Excited levels of the Cornell potential for bottomonium, bounded by tangent power laws

In the continuum in three dimensions, H = −0.2∇² + V(r), in GeV and GeV⁻¹, for two quarks of mass 5, with V(r) = −0.6/r + 0.15r. A level (n,ℓ) has n radial nodes and angular momentum ℓ. Bound (0,5), (1,4), (3,1), (2,3), (4,0), (1,5), (0,8), (0,12) and (8,1), with errors relative to each level's kinetic energy.

Bounds are rounded outwards (lower ones down, upper ones up). Errors and gaps come from the printed numbers.

Here V′ = 0.6/r² + 0.15 is positive, and V″ = −1.2/r³. If V is a convex function of h(r), each tangent c + a h lies below V and bounds every level from below, by min–max. Concavity gives upper bounds. Any contact radius t is valid. The tables round the best t, and give the tangent's a and c, the level in the potential a h, and the bound that results. Errors are measured from the middle of the node count's intervals, in the last table.

For h = −1/r, rV″ + 2V′ = 0.3 is positive, so V is convex in h. Then a = 0.6 + 0.15t² and c = 0.3t. The Coulomb levels give E ≥ c − 1.25a²/N², with N = n + ℓ + 1. This is best where t³V′ = 0.6t + 0.15t³ equals 0.4N².
level | N | t | a | c | level of a h | lower | error
(0,5) | 6 | 4.3 | 3.3735 | 1.2900 | −0.3952 | 0.894 | 10%
(1,4) | 6 | 4.3 | 3.3735 | 1.2900 | −0.3952 | 0.894 | 28%
(3,1) | 5 | 3.7 | 2.6535 | 1.1100 | −0.3521 | 0.757 | 60%
(2,3) | 6 | 4.3 | 3.3735 | 1.2900 | −0.3952 | 0.894 | 43%
(4,0) | 5 | 3.7 | 2.6535 | 1.1100 | −0.3521 | 0.757 | 68%
(1,5) | 7 | 4.8 | 4.056 | 1.4400 | −0.4197 | 1.020 | 25%
(0,8) | 9 | 5.8 | 5.646 | 1.7400 | −0.4919 | 1.248 | 7.2%
(0,12) | 13 | 7.5 | 9.0375 | 2.2500 | −0.6041 | 1.645 | 5.4%
(8,1) | 10 | 6.2 | 6.366 | 1.8600 | −0.5066 | 1.353 | 79%

For h = r², rV″ − V′ = −1.8/r² − 0.15 is negative, so V is concave in h. Then a = 0.3/t³ + 0.075/t and c = 0.075t − 0.9/t. The oscillator gives E ≤ c + M√(0.2a), with M = 4n + 2ℓ + 3. This is best where t³V′ = 0.6t + 0.15t³ equals 0.1M².
level | M | t | a | c | level of a h | upper | error
(0,5) | 13 | 4.6 | 0.019386 | 0.1493 | 0.8095 | 0.959 | 5.8%
(1,4) | 15 | 5.1 | 0.016967 | 0.2060 | 0.8738 | 1.080 | 15%
(3,1) | 17 | 5.5 | 0.01544 | 0.2489 | 0.9447 | 1.194 | 32%
(2,3) | 17 | 5.5 | 0.01544 | 0.2489 | 0.9447 | 1.194 | 21%
(4,0) | 19 | 6 | 0.013889 | 0.3000 | 1.0014 | 1.302 | 39%
(1,5) | 17 | 5.5 | 0.01544 | 0.2489 | 0.9447 | 1.194 | 12%
(0,8) | 19 | 6 | 0.013889 | 0.3000 | 1.0014 | 1.302 | 3.6%
(0,12) | 27 | 7.7 | 0.010397 | 0.4606 | 1.2312 | 1.692 | 2.3%
(8,1) | 37 | 9.6 | 0.0081516 | 0.6263 | 1.4940 | 2.121 | 27%

For h = r, V″ = −1.2/r³ is negative, so V is concave in h. Then a = 0.6/t² + 0.15 and c = −1.2/t. By scaling, E ≤ c + 0.2ε(5a)^(2/3), where ε is a node-count bound for −∇² + r.
level | ε | t | a | c | level of a h | upper | error
(0,5) | 6.4931 | 4.5 | 0.1796296 | −0.266667 | 1.208873 | 0.9423 | 1.7%
(1,4) | 6.9993 | 4.9 | 0.17499 | −0.2449 | 1.2806 | 1.036 | 4.6%
(3,1) | 7.4057 | 5.2 | 0.17219 | −0.2308 | 1.3404 | 1.110 | 14%
(2,3) | 7.5047 | 5.3 | 0.17136 | −0.2264 | 1.3540 | 1.128 | 7.1%
(4,0) | 7.9442 | 5.6 | 0.16913 | −0.2143 | 1.4208 | 1.207 | 20%
(1,5) | 7.637 | 5.4 | 0.17058 | −0.2222 | 1.3737 | 1.152 | 3.4%
(0,8) | 8.3982 | 5.9 | 0.1672364 | −0.203390 | 1.490791 | 1.2875 | 0.69%
(0,12) | 10.645 | 7.6 | 0.160388 | −0.15789 | 1.83768 | 1.6798 | 0.31%
(8,1) | 12.4 | 9 | 0.157407 | −0.1333 | 2.1140 | 1.981 | 7.7%

A validated node count gives the true levels. They are shown with the gap between the best bounds above, the uncertified kinetic energy and mean radius, and the local power 1 + rV″/V′ there:
level | E between | envelope gap | ⟨T⟩ | ⟨r⟩ | power
(0,5) | 0.93548 and 0.93549 | 12% | 0.406 | 4.47 | 0.67
(1,4) | 1.0160 and 1.0161 | 33% | 0.435 | 4.84 | 0.71
(3,1) | 1.0427 and 1.0428 | 75% | 0.473 | 5.05 | 0.73
(2,3) | 1.0950 and 1.0951 | 50% | 0.464 | 5.20 | 0.74
(4,0) | 1.1046 and 1.1047 | 88% | 0.510 | 5.38 | 0.76
(1,5) | 1.1363 and 1.1364 | 28% | 0.464 | 5.33 | 0.75
(0,8) | 1.28407 and 1.28408 | 7.9% | 0.498 | 5.94 | 0.80
(0,12) | 1.67792 and 1.67793 | 5.7% | 0.613 | 7.64 | 0.87
(8,1) | 1.9250 and 1.9251 | 87% | 0.725 | 8.83 | 0.90

Of the eight steps between these levels in order of energy, the envelopes prove (1,5) < (0,8) and (0,8) < (0,12). Convexity in −1/r itself (Baumgartner–Grosse–Martin) puts (1,4) above (0,5), (2,3) above (1,4) and (4,0) above (3,1), in fact by 0.081, 0.079 and 0.062. Concavity in r² puts (3,1) below (2,3) and (2,3) below (1,5), in fact by 0.052 and 0.041.